A Schur complement for a lattice exciton on a triangle with three tails

The bonds ⟨ij⟩ are 1–2, 1–3, 1–4, 2–3, 2–5, 3–6. An electron hops with amplitude −t and a hole with −t′. They have energy U on the same site and V on bonded sites. Enclose the lowest eigenvalue E₀ for
  (a) t = 2 on 1–2, 1–3, 2–3 and 1 elsewhere; t′ = 2 on 1–2, 1–3, 2–3 and 1 elsewhere; U = −8; V = −1
  (b) t = 2; t′ = 1; U = −4; V = 0
  (c) t = 2; t′ = 2; U = −3; V = −2

Bounds, including intermediate ones, are rounded outwards (lower ones down, upper ones up). Percentages come from the rounded numbers as printed.

(a) Let ψ depend on the particles' sites, in the order named. No off-diagonal element is positive, so by Perron–Frobenius some ground state is nonnegative and has every symmetry. Up to the site permutations (1 2 3)(4 5 6) and (1 2)(4 5), the amplitudes (with their weights) are ψ₁ on [1,1] (3), ψ₂ on [1,2] (6), ψ₃ on [1,4] (3), ψ₄ on [1,5] (6), ψ₅ on [4,1] (3), ψ₆ on [4,2] (6), ψ₇ on [4,4] (3), ψ₈ on [4,5] (6). The weight w counts the configurations that share an amplitude. H is symmetric for the squared norm Σ wψ², and ⟨H⟩ = Σ wψ(Hψ)/Σ wψ². On the amplitudes, H acts as
  (Hψ)₁ = −8ψ₁ − 8ψ₂ − ψ₃ − ψ₅
  (Hψ)₂ = −4ψ₁ − 5ψ₂ − ψ₄ − ψ₆
  (Hψ)₃ = −ψ₁ − ψ₃ − 4ψ₄ − ψ₇
  (Hψ)₄ = −ψ₂ − 2ψ₃ − 2ψ₄ − ψ₈
  (Hψ)₅ = −ψ₁ − ψ₅ − 4ψ₆ − ψ₇
  (Hψ)₆ = −ψ₂ − 2ψ₅ − 2ψ₆ − ψ₈
  (Hψ)₇ = −ψ₃ − ψ₅ − 8ψ₇
  (Hψ)₈ = −ψ₄ − ψ₆

Single out ψ₁, which has the lowest diagonal entry. Call its index a, and write Hₐₖ for the coefficient of ψₖ in (Hψ)ₐ. The block Q of the other amplitudes has no positive off-diagonal element. So for any positive vector u, it exceeds the diagonal matrix of the ratios dₖ = (Qu)ₖ/uₖ by a sum of squares. Eliminating those amplitudes then proves H ≥ E, if E is below every dₖ and Σₖ HₐₖHₖₐ/(dₖ − E) ≤ Hₐₐ − E. With u = (1, …, 1) the ratios are −7, −6, −6, −6, −6, −10, −2, and E = −13.41 passes:
  32/(−7 + 13.41) + 1/(−6 + 13.41) + 1/(−6 + 13.41) ≤ 5.2622 ≤ −8 + 13.41 = 5.41.

With u = (5, 2, 1, 2, 1, 1, 1) the ratios are −27/5, −7/2, −12, −7/2, −12, −12, −2, and E = −12.64 passes:
  32/(−27/5 + 12.64) + 1/(−7/2 + 12.64) + 1/(−7/2 + 12.64) ≤ 4.6388 ≤ −8 + 12.64 = 4.64.

For an upper bound, ψ = (24, 13, 3, 2, 3, 2, 1, 0) has Hψ = (−302, −165, −36, −23, −36, −23, −14, −4) and ⟨H⟩ = (−21744 − 12870 − 324 − 276 − 324 − 276 − 42)/(1728 + 1014 + 27 + 24 + 27 + 24 + 3) ≤ −12.5943. Ignoring the degeneracy H₁₁ = H₇₇, second-order perturbation theory, Hₐₐ − Σₖ HₐₖHₖₐ/(Hₖₖ − Hₐₐ), gives −8 − 32/3 − 1/7 − 1/7 ≈ −18.952, provably too low.

Hence −12.64 ≤ E₀ ≤ −12.5943, a gap of 0.99% of the trial energy's depth below the best unsymmetrized configuration (at −8). Numerically (uncertified) E₀ ≈ −12.6000, so the lower bound has 88% of the slack.

(b) Now
  (Hψ)₁ = −4ψ₁ − 6ψ₂ − ψ₃ − 2ψ₅
  (Hψ)₂ = −3ψ₁ − 3ψ₂ − ψ₄ − 2ψ₆
  (Hψ)₃ = −ψ₁ − 4ψ₄ − 2ψ₇
  (Hψ)₄ = −ψ₂ − 2ψ₃ − 2ψ₄ − 2ψ₈
  (Hψ)₅ = −2ψ₁ − 2ψ₆ − ψ₇
  (Hψ)₆ = −2ψ₂ − ψ₅ − ψ₆ − ψ₈
  (Hψ)₇ = −2ψ₃ − ψ₅ − 4ψ₇
  (Hψ)₈ = −2ψ₄ − ψ₆

Single out ψ₁. With u = (1, …, 1) the ratios are −6, −6, −7, −3, −5, −7, −3, and E = −9.77 passes:
  18/(−6 + 9.77) + 1/(−6 + 9.77) + 4/(−3 + 9.77) ≤ 5.6307 ≤ −4 + 9.77 = 5.77.

With u = (2, 1, 1, 1, 1, 1, 1) the ratios are −9/2, −6, −8, −3, −7, −7, −3, and E = −9 passes:
  18/(−9/2 + 9) + 1/(−6 + 9) + 4/(−3 + 9) ≤ 5.0000 ≤ −4 + 9 = 5.

For an upper bound, ψ = (16, 10, 4, 3, 5, 3, 3, 1) has Hψ = (−138, −87, −34, −26, −41, −29, −25, −9) and ⟨H⟩ = (−6624 − 5220 − 408 − 468 − 615 − 522 − 225 − 54)/(768 + 600 + 48 + 54 + 75 + 54 + 27 + 6) = −589/68 ≤ −8.6617. Ignoring the degeneracy H₁₁ = H₇₇, second-order perturbation theory gives −4 − 18 − 1/4 − 1 = −23.25, provably too low.

Hence −9 ≤ E₀ ≤ −8.6617, a gap of 7.3% of the trial energy's depth below the best unsymmetrized configuration (at −4). Numerically E₀ ≈ −8.6685, so the lower bound has 98% of the slack.

(c) Now
  (Hψ)₁ = −3ψ₁ − 8ψ₂ − 2ψ₃ − 2ψ₅
  (Hψ)₂ = −4ψ₁ − 6ψ₂ − 2ψ₄ − 2ψ₆
  (Hψ)₃ = −2ψ₁ − 2ψ₃ − 4ψ₄ − 2ψ₇
  (Hψ)₄ = −2ψ₂ − 2ψ₃ − 2ψ₄ − 2ψ₈
  (Hψ)₅ = −2ψ₁ − 2ψ₅ − 4ψ₆ − 2ψ₇
  (Hψ)₆ = −2ψ₂ − 2ψ₅ − 2ψ₆ − 2ψ₈
  (Hψ)₇ = −2ψ₃ − 2ψ₅ − 3ψ₇
  (Hψ)₈ = −2ψ₄ − 2ψ₆

Single out ψ₂. With u = (1, …, 1) the ratios are −7, −10, −6, −10, −6, −7, −4, and E = −12.77 passes:
  32/(−7 + 12.77) + 4/(−6 + 12.77) + 4/(−6 + 12.77) ≤ 6.7277 ≤ −6 + 12.77 = 6.77.

With u = (7, 3, 2, 3, 2, 2, 1) the ratios are −33/7, −32/3, −6, −32/3, −6, −9, −8, and E = −11.86 passes:
  32/(−33/7 + 11.86) + 4/(−6 + 11.86) + 4/(−6 + 11.86) ≤ 5.8434 ≤ −6 + 11.86 = 5.86.

For an upper bound, ψ = (11, 10, 4, 3, 4, 3, 2, 1) has Hψ = (−129, −116, −46, −36, −46, −36, −22, −12) and ⟨H⟩ = (−4257 − 6960 − 552 − 648 − 552 − 648 − 132 − 72)/(363 + 600 + 48 + 54 + 48 + 54 + 12 + 6) = −4607/395 ≤ −11.6632. Second-order perturbation theory gives −6 − 32/3 − 1 − 1 ≈ −18.667, provably too low.

Hence −11.86 ≤ E₀ ≤ −11.6632, a gap of 2.3% of the trial energy's depth below the best unsymmetrized configuration (at −3). Numerically E₀ ≈ −11.6653, so the lower bound has 99% of the slack.